Casimir bounds for Cu₆Mn₄ as a three-armed dendrimer

Sites 1, 2, 5, 6 are Mn²⁺ (s = 5/2); sites 3, 4, 7, 8, 9, 10 are Cu²⁺ (s = 1/2). H = Σ J Sᵢ·Sⱼ over 9 bonds (model values, cm⁻¹):
J = 100 on 3–7, 3–8, 4–9, 4–10
J = 10 on 1–3, 1–4
J = 6 on 1–2
J = 1 on 2–5, 2–6
Bound E₀, the lowest of its 82,944 energies, by splitting H into solvable pieces.

Bounds are rounded outwards (lower ones down, upper ones up). Gaps, the slack and its shares come from the printed numbers.

If H is a sum of pieces, E₀ is at least the sum of their lowest eigenvalues. S(A) sums the spins on the sites A, so S(A)² = Σ s(s+1) + 2Σ Sᵢ·Sⱼ. Two such spins of sizes a and b, coupled to c (written a ⊗ b → c), have S(A)·S(B) = [c(c+1) − a(a+1) − b(b+1)]/2. Images are under the 16 symmetries generated by (5 6), (9 10), (7 8) and (3 4)(7 9)(8 10).

Minimizing each bond, E₀ ≥ −6×(5/2)×(5/2 + 1) − 2×10×(1/2)×(5/2 + 1) − 2×(5/2)×(5/2 + 1) − 4×100×(1/2)×(1/2 + 1) = −405. That would need S₂·S(1,5,6) = −3×8.75 = −26.25, below its minimum −21.25.

A star is a site with some of its neighbours. A linear program shares the couplings among stars:
  S₂·S(1,5,6) ≥ −(5/2)×(15/2 + 1) = −21.25
  10 S₃·S(1,7,8) ≥ −10×(1/2)×(7/2 + 1) = −22.5; likewise S₄·S(1,9,10)
  90 S₃·S(7,8) ≥ −90×(1/2)×(1 + 1) = −90; likewise S₄·S(9,10)
  5 S₁·S₂ ≥ −5×(5/2)×(5/2 + 1) = −43.75
Pairs in several pieces get their full J: 5 + 1 = 6 on 1–2; 90 + 10 = 100 on 3–7 (and pairs equivalent by symmetry). So E₀ ≥ −21.25 − 2×22.5 − 2×90 − 43.75 = −290.

Any state's mean energy bounds E₀ from above. A collinear state with 2, 3, 4 down satisfies every bond and gives −37.5 − 4×25 − 2×12.5 − 2×6.25 = −175. In a coupled state Sᵢ acts as gᵢS(A) (projection theorem), with g = 1 at first. Joining A to B adds the energy K times the product S(A)·S(B), where K = Σ J gᵢgⱼ over the bonds between them:
  Align S(1,5,6) to 15/2: g = 1/3.
  Align S(7,8) to 1: g = 1/2.
  Align S(9,10) to 1: g = 1/2.
  S(1,5,6) with S₂, 15/2 ⊗ 5/2 → 5: product (30 − 63.75 − 8.75)/2 = −21.25, K = 6×(1/3) + 2×1×(1/3) = 8/3, energy −170/3; g scales by (63.75 − 21.25)/30 = 17/12 and −5/12.
  S₄ with S(9,10), 1/2 ⊗ 1 → 1/2: product (0.75 − 0.75 − 2)/2 = −1, K = 2×100×(1/2) = 100, energy −100; g scales by (0.75 − 1)/0.75 = −1/3 and 4/3.
  S₃ with S(7,8), 1/2 ⊗ 1 → 1/2: product (0.75 − 0.75 − 2)/2 = −1, K = 2×100×(1/2) = 100, energy −100; g scales by (0.75 − 1)/0.75 = −1/3 and 4/3.
  S(1,2,5,6) with S(3,7,8), 5 ⊗ 1/2 → 11/2: product (35.75 − 30 − 0.75)/2 = 2.5, K = 10×(−1/3)×(17/36) = −85/54, energy −425/108; g scales by (30 + 2.5)/35.75 = 10/11 and 1/11.
  S(1,2,3,5,6,7,8) with S(4,9,10), 11/2 ⊗ 1/2 → 6: product (42 − 35.75 − 0.75)/2 = 2.75, K = 10×(−1/3)×(85/198) = −425/297, energy −425/108.
So E₀ ≤ −170/3 − 2×100 − 2×425/108 = −14285/54, with S = 6.

method | certified E₀ | relative gap to −270.52
9 bonds | ≥ −405.00 | 50%
+ 16 stars | ≥ −290.00 | 7.2%
+ mixtures of S(A)², S(B)², S(A)·S(B) (0.4 s) | ≥ −290.00 | 7.2%
SDP, ⟨O†O⟩ ≥ 0 for O linear in the spins (15 moments, <0.1 s) | ≥ −421.24 | 56%
SDP, O quadratic (164 moments, 0.1 s) | ≥ −270.76 | 0.089%
collinear | ≤ −175.00 | 35%
coupled | ≤ −264.53 | 2.2%
matrix-product state (22 multiplets kept, S = 6, 0.7 s) | ≤ −270.52 | 0

Uncertified ⟨Sᵢ·Sⱼ⟩, averaged over images, in the matrix-product state (coupled state in brackets): −8.01 (−7.08) on 1–2, −0.66 (−0.39) on 1–3, −5.94 (−7.08) on 2–5, −0.49 (−0.50) on 3–7. The last split's slack, −270.52 + 290 = 19.48, divides among its pieces by how far their means in that state (from unrounded correlations) exceed their minima:
piece | mean | minimum | share with images
10 S₃·S(1,7,8) | −16.44 | −22.5 | 62%
5 S₁·S₂ | −40.05 | −43.75 | 19%
90 S₃·S(7,8) | −88.85 | −90 | 12%
S₂·S(1,5,6) | −19.9 | −21.25 | 7%